Quantum free energy of a triangle of quartic wells at T = 1

With ħ and Boltzmann's constant 1, H = (p_x² + p_y² + p_z²)/2 + V on the whole of space, and V = xy + xz + yz + (1/2)x⁴ + (1/2)y⁴ + (1/2)z⁴. Bound F = −T ln Z, where Z = tr e^(−H/T).

Bounds are rounded outwards (lower ones down, upper ones up), and the gaps between them come from the printed numbers, unless stated otherwise.

Take a Gaussian state centred at 0 with covariances [1/2, −1/8, −1/8; −1/8, 1/2, −1/8; −1/8, −1/8, 1/2] in position and [5/4, 1/8, 1/8; 1/8, 5/4, 1/8; 1/8, 1/8, 5/4] in momentum. By Wick, ⟨x⁴⟩ = 3/4, ⟨y⁴⟩ = 3/4, ⟨z⁴⟩ = 3/4, ⟨xy⟩ = −1/8, ⟨xz⟩ = −1/8 and ⟨yz⟩ = −1/8, so ⟨H⟩ = 15/8 + 3/8 + 3/8 + 3/8 − 1/8 − 1/8 − 1/8 = 21/8. The covariances' product has eigenvalues (n + ½)² = 3/8, 45/64, 45/64, and those Bose occupations give the entropy S = Σ[(n + 1)ln(n + 1) − n ln n] ≈ 1.877997. Any state has ⟨H⟩ − TS ≥ F (Gibbs–Bogoliubov), so F ≤ 0.7471.

Oscillator states |n,m,l⟩ of frequencies 5/3, 5/3 and 5/3 have ⟨H⟩ = (27/100)n² + (27/100)m² + (27/100)l² + (331/300)n + (331/300)m + (331/300)l + 331/200, whose lowest values are 1.655, 3.028, 3.028, 3.028, 4.402, 4.402, 4.402. By Peierls's inequality their Boltzmann factors sum to at most Z, so all those with n, m, l ≤ 9 together give F ≤ 0.8818.

From below, V = (8/9)x² + xy + xz + (8/9)y² + yz + (8/9)z² − 32/27 + P with P = (1/2)(x² − 8/9)² + (1/2)(y² − 8/9)² + (1/2)(z² − 8/9)² ≥ 0. Dropping P lowers every level, and leaves a harmonic well with floor −32/27, Hessian [16/9, 1, 1; 1, 16/9, 1; 1, 1, 16/9] and ω² = 7/9, 7/9, 34/9. The floor plus Σ T ln(2 sinh(ω/2T)), about −1.1852 − 0.0935 − 0.0935 + 0.8173, gives F ≥ −0.5549.

Another split, picked for its gap in a larger basis, is V = (5/2)x² + xy + xz + (5/2)y² + yz + (5/2)z² − 75/8 + P with P = (1/2)(x² − 5/2)² + (1/2)(y² − 5/2)² + (1/2)(z² − 5/2)². Now keep P, and let Π project on the harmonic well's states of few quanta. The levels of ΠHΠ bound F from above. Replacing P by the smaller PΠ(ΠPΠ)⁻¹ΠP (Bazley–Fox) bounds it from below, and changes only finitely many harmonic levels, so the rest sum exactly. Gaps are relative to the estimated mean energy above V's minimum, Δ ≈ 2.90.
quanta | states | F ≥ | F ≤ | gap/Δ | time
1 | 4 | −3.772 | 1.245 | 173% | 0.01 s
2 | 10 | −2.221 | 0.891 | 107% | 0.02 s
3 | 20 | −0.783 | 0.711 | 52% | 0.03 s
4 | 35 | 0.155 | 0.633 | 16% | 0.04 s
6 | 84 | 0.559 | 0.590 | 1.1% | 0.1 s
8 | 165 | 0.5795 | 0.5825 | 0.10% | 0.3 s
11 | 364 | 0.58105 | 0.58119 | 0.0048% | 1 s
14 | 680 | 0.5810996 | 0.5811071 | 0.00026% | 4 s
With 84 states the first levels lie in [1.4675, 1.4681], [2.47, 2.49], [2.47, 2.49], [3.457, 3.465], [3.65, 3.68], [3.65, 3.68], [3.94, 3.96]. With the first split, 84 states would leave an unrounded gap of 5.6% of Δ. That split's harmonic bound beats the first row's lower bound.

These are the bounds on F over a range of temperatures, with each simple method's parameters chosen anew.
T | harmonic: F ≥ | 680 states | Gaussian: F ≤ | Peierls: F ≤
2 | −4.033 | [−2.229, −2.227] | −1.898 | −1.798
1 | −0.555 | [0.581, 0.582] | 0.748 | 0.882
1/2 | 0.513 | [1.329, 1.330] | 1.412 | 1.538
1/4 | 0.777 | [1.459, 1.460] | 1.512 | 1.623